A characteristic polynomial for hard-core bosons on a triangular prism

The bonds ⟨ij⟩ are 1–2, 1–3, 1–4, 2–3, 2–5, 3–6, 4–5, 4–6, 5–6. N bosons, at most one to a site, have H = Σ [V nᵢnⱼ − t(bᵢ†bⱼ + bⱼ†bᵢ)]. Enclose the lowest eigenvalue E₀ for
  (a) N = 4; t = 2; V = −1
  (b) N = 4; t = 2 on 1–4, 2–5, 3–6 and 1 elsewhere; V = −2 on 1–4, 2–5, 3–6 and 1 elsewhere
  (c) N = 4; t = 2; V = 1

Bounds are rounded outwards (lower ones down, upper ones up). Percentages come from the rounded numbers as printed.

(a) No off-diagonal element is positive, so by Perron–Frobenius some ground state is nonnegative and has every symmetry. Up to the site permutations (1 5 3 4 2 6) and (1 2)(4 5), the amplitudes (with their weights) are ψ₁ on 111100 (6), ψ₂ on 110110 (3), ψ₃ on 110101 (6). The weight w counts the configurations that share an amplitude. H is symmetric for the squared norm Σ wψ², and ⟨H⟩ = Σ wψ(Hψ)/Σ wψ². On the amplitudes, H acts as
  (Hψ)₁ = −8ψ₁ − 4ψ₃
  (Hψ)₂ = −4ψ₂ − 8ψ₃
  (Hψ)₃ = −4ψ₁ − 4ψ₂ − 7ψ₃
The sums of the principal minors, size by size, are −8 − 4 − 7 = −19; 32 + 40 − 4 = 68; 96. So q(x) = det(x − H) = x³ + 19x² + 68x − 96.

Expand about a whole number just below the spectrum: q(−14 + u) = u³ − 23u² + 124u − 68. The roots u are real because H is Hermitian, and positive because the signs alternate. With cₖ the coefficient of uᵏ, Σ 1/u = −c₁/c₀ and Σ 1/u² = (c₁² − 2c₀c₂)/c₀², and each sum exceeds the term of the lowest root. Σ 1/u = 31/17 gives E₀ ≥ −13.4517 (Newton's step), and Σ 1/u² = (124² − 2·68·23)/68² gives E₀ ≥ −14 + 68/√12248 ≥ −13.3856. The quotient of the sums is a weighted mean of the roots, so E₀ ≤ −14 + 124·68/12248 ≤ −13.3115. The trial state ψ = (5, 6, 7) has Hψ = (−68, −80, −93) and ⟨H⟩ = (−2040 − 1440 − 3906)/(150 + 108 + 294) = −1231/92 ≤ −13.3804.

Hence −13.3856 ≤ E₀ ≤ −13.3804, a gap of 0.055% of the trial energy's depth below the best unsymmetrized configuration (at −4). Numerically (uncertified) E₀ ≈ −13.38287, so the lower bound has 53% of the slack.

(b) Now
  (Hψ)₁ = −ψ₁ − 4ψ₃
  (Hψ)₂ = −2ψ₂ − 4ψ₃
  (Hψ)₃ = −4ψ₁ − 2ψ₂ − 2ψ₃
The minors add to −1 − 2 − 2 = −5; 2 − 14 − 4 = −16; 36. So q(x) = x³ + 5x² − 16x − 36.

Now q(−7 + u) = u³ − 16u² + 61u − 22. Σ 1/u = 61/22 gives E₀ ≥ −6.6394, and Σ 1/u² = (61² − 2·22·16)/22² gives E₀ ≥ −7 + 22/√3017 ≥ −6.5995. Their quotient gives E₀ ≤ −7 + 61·22/3017 ≤ −6.5551. The trial state ψ = (5, 6, 7) has Hψ = (−33, −40, −46) and ⟨H⟩ = (−990 − 720 − 1932)/(150 + 108 + 294) = −607/92 ≤ −6.5978.

Hence −6.5995 ≤ E₀ ≤ −6.5978, a gap of 0.037% of the trial energy's depth below the best unsymmetrized configuration (at −2). Numerically E₀ ≈ −6.59803, so the lower bound has 86% of the slack.

(c) Now
  (Hψ)₁ = −4ψ₃
  (Hψ)₂ = 4ψ₂ − 8ψ₃
  (Hψ)₃ = −4ψ₁ − 4ψ₂ − ψ₃
The minors add to 4 − 1 = 3; −16 − 36 = −52; −64. So q(x) = x³ − 3x² − 52x + 64.

Now q(−7 + u) = u³ − 24u² + 137u − 62. Σ 1/u = 137/62 gives E₀ ≥ −6.5475, and Σ 1/u² = (137² − 2·62·24)/62² gives E₀ ≥ −7 + 62/√15793 ≥ −6.5067. Their quotient gives E₀ ≤ −7 + 137·62/15793 ≤ −6.4621. The trial state ψ = (3, 4, 5) has Hψ = (−20, −24, −33) and ⟨H⟩ = (−360 − 288 − 990)/(54 + 48 + 150) = −13/2 = −6.5.

Hence −6.5067 ≤ E₀ ≤ −6.5, a gap of 0.071% of the trial energy's depth below the best unsymmetrized configuration (at 3). Numerically E₀ ≈ −6.50549, so the upper bound has 82% of the slack.